A donor in a flat parabolic wire and a perpendicular magnetic field

The confinement has ω_x = 2, and B = 1 lies along z. In effective atomic units and without spin, H = ½(p + A)² + 2x² − 1/r, with A = (0, x). Enclose E, the second level with even parity under (x, y) → (−x, −y), in the 2D continuum.

Bounds, including intermediate ones, are rounded outwards (lower ones down, upper ones up). Gaps and percentages come from the printed numbers.

Expanded, H = H₀ − 1/r with H₀ = ½p² + 2.5x² + x p_y. Its normal modes have Ω⁴ − 5Ω² = 0, or Ω = 0 and 2.236. So its spectrum in the sector starts at E₀ ≈ 1.118.

Giving 0.26p² to the attraction puts its level n = 3/2 at −(2/9)/0.52. Then H₀ − 0.26p² has Ω⁴ − 2.4Ω² = 0, or Ω = 0 and 1.549, so it's at least 0.7745. Together, E ≥ 0.3471.

To prove E ≥ ε, show that H − ε has at most one negative eigenvalue. For a share t of the kinetic energy, write H − ε = [t(p² + λ²)/2 − 1/r] + W. The bracket is diagonal in the Sturmians, which are Coulomb functions with the common exponent λ and ⟨1/r⟩ = 1. Its entries are tλn − 1, with n = radial nodes + |m| + ½, so only the first few are negative. If W ≥ 0, then W ≥ WP(PWP)⁻¹PW for any projector P (Aronszajn), and with P on a few Sturmians that leaves a finite matrix. For one function φ, with w = ⟨s, Wφ⟩ on each Sturmian s, the determinant changes sign, so that one negative eigenvalue is lifted, if ⟨φ, Wφ⟩ + Σw²/(tλn − 1) < 0. Sturmians left out of a table have w = 0.

Take t = 0.19, λ = 2.5 and ε = 0.41. Then H₀ − 0.095p² has Ω⁴ − 4.05Ω² = 0, or Ω = 0 and 2.0125, so it's at least 1.0062. That is at least ε + tλ²/2 = 1.00375, so W ≥ 0. For the single Sturmian φ with n, m = 3/2, 0,
  Wφ = [3.0375/r − 3.535 + 2.5x² + x p_y]φ.
The table has each operator's element between s and φ at λ = 1. By scaling, w is their sum with the weights −3.535/2.5 = −1.414, 2.5/2.5³ = 0.16 and 1/2.5 = 0.4, plus 3.0375 for s = φ.
s (n, m) | overlap | x² | x p_y | w | tλn − 1 | w²/(tλn − 1)
1/2, 0 | −1/2 | −9/8 | 0 | 0.5270 | −0.7625 | −0.3642
3/2, 0 | 3/2 | 39/8 | 0 | 1.697 | −0.2875 | −10.02
5/2, 0 | −1 | −63/8 | 0 | 0.1540 | 0.1875 | 0.1265
5/2, 2 | 0 | −25√6/16 | −√6/4 | −0.8573 | 0.1875 | 3.920
5/2, −2 | 0 | −25√6/16 | √6/4 | −0.3674 | 0.1875 | 0.7199
7/2, 0 | 0 | 45/8 | 0 | 0.9000 | 0.6625 | 1.223
7/2, 2 | 0 | 11√30/16 | √30/8 | 0.8764 | 0.6625 | 1.159
7/2, −2 | 0 | 11√30/16 | −√30/8 | 0.3286 | 0.6625 | 0.1630
9/2, 0 | 0 | −3/2 | 0 | −0.2400 | 1.1375 | 0.05064
9/2, 2 | 0 | −3√10/8 | 0 | −0.1897 | 1.1375 | 0.03164
9/2, −2 | 0 | −3√10/8 | 0 | −0.1897 | 1.1375 | 0.03164
The last column and ⟨φ, Wφ⟩ = 1.697 add up to −1.3 < 0. That lifts one of the two negative eigenvalues, so E ≥ 0.41.

Now P takes all Sturmians with n ≤ N. The upper bound is Rayleigh–Ritz's in the same shells, with its own λ, and both are checked in interval arithmetic.
N | functions | λ | t | lower | upper | gap/binding | seconds, given λ
3/2 | 2 | 1.9 | 0.22 | 0.59 | 3.8 | 12 | 0.01
5/2 | 5 | 1.5 | 0.27 | 0.65 | 1.66 | 3.8 | 0.01
9/2 | 13 | 2 | 0.15 | 0.73 | 1.14 | 1.6 | 0.01
13/2 | 25 | 2 | 0.126 | 0.793 | 0.98 | 0.71 | 0.02
19/2 | 50 | 2.5 | 0.08 | 0.822 | 0.912 | 0.34 | 0.02
27/2 | 98 | 3 | 0.0554 | 0.836 | 0.870 | 0.13 | 0.05
39/2 | 200 | 3 | 0.0534 | 0.8470 | 0.8565 | 0.036 | 0.2
55/2 | 392 | 4 | 0.0309 | 0.8527 | 0.85427 | 0.0059 | 0.5
73/2 | 685 | 5 | 0.0202 | 0.85393 | 0.85408 | 5.7e-4 | 2
With E₀ ≈ 1.118034, the binding energy obeys 0.26395 ≤ E₀ − E ≤ 0.26411, and relative gaps use its lower end. The earlier lower bounds fall short of the best upper one by 192% (shared kinetic energy) and 168% (one-function projection).

Keeping only the lowest angular momenta, at N = 39/2 and the same λ, with t searched afresh:
max abs(m) | its weight in ψ at N = 73/2 (uncertified) | lower | upper
0 | 0.3101 | 0.40 | 3.0
2 | 0.4223 | 0.72 | 1.42
4 | 0.1627 | 0.798 | 1.10
6 | 0.0627 | 0.819 | 0.97
8 | 0.0248 | 0.827 | 0.911

The best Ritz function's moments (uncertified) are ⟨1/r⟩ ≈ 0.478, ⟨x²⟩ ≈ 0.231, ⟨y²⟩ ≈ 9.70 and ⟨L_z⟩ ≈ 0.104.

Other levels, bounded the same way:
sector | level | lower | upper | level − E ≥ | ≤
odd m | 1 | 0.65961 | 0.65966 | −0.19447 | −0.19427
even m | 1 | −1.68376 | −1.68360 | −2.53784 | −2.53753

Varying a factor on the confining frequencies:
factor | E₀ | binding at least | at most
0.3 | 0.5831 | 0.35210 | 0.35211
0.7 | 0.8602 | 0.27897 | 0.27937
1 | 1.118 | 0.26395 | 0.26411
1.4 | 1.487 | 0.2556 | 0.2604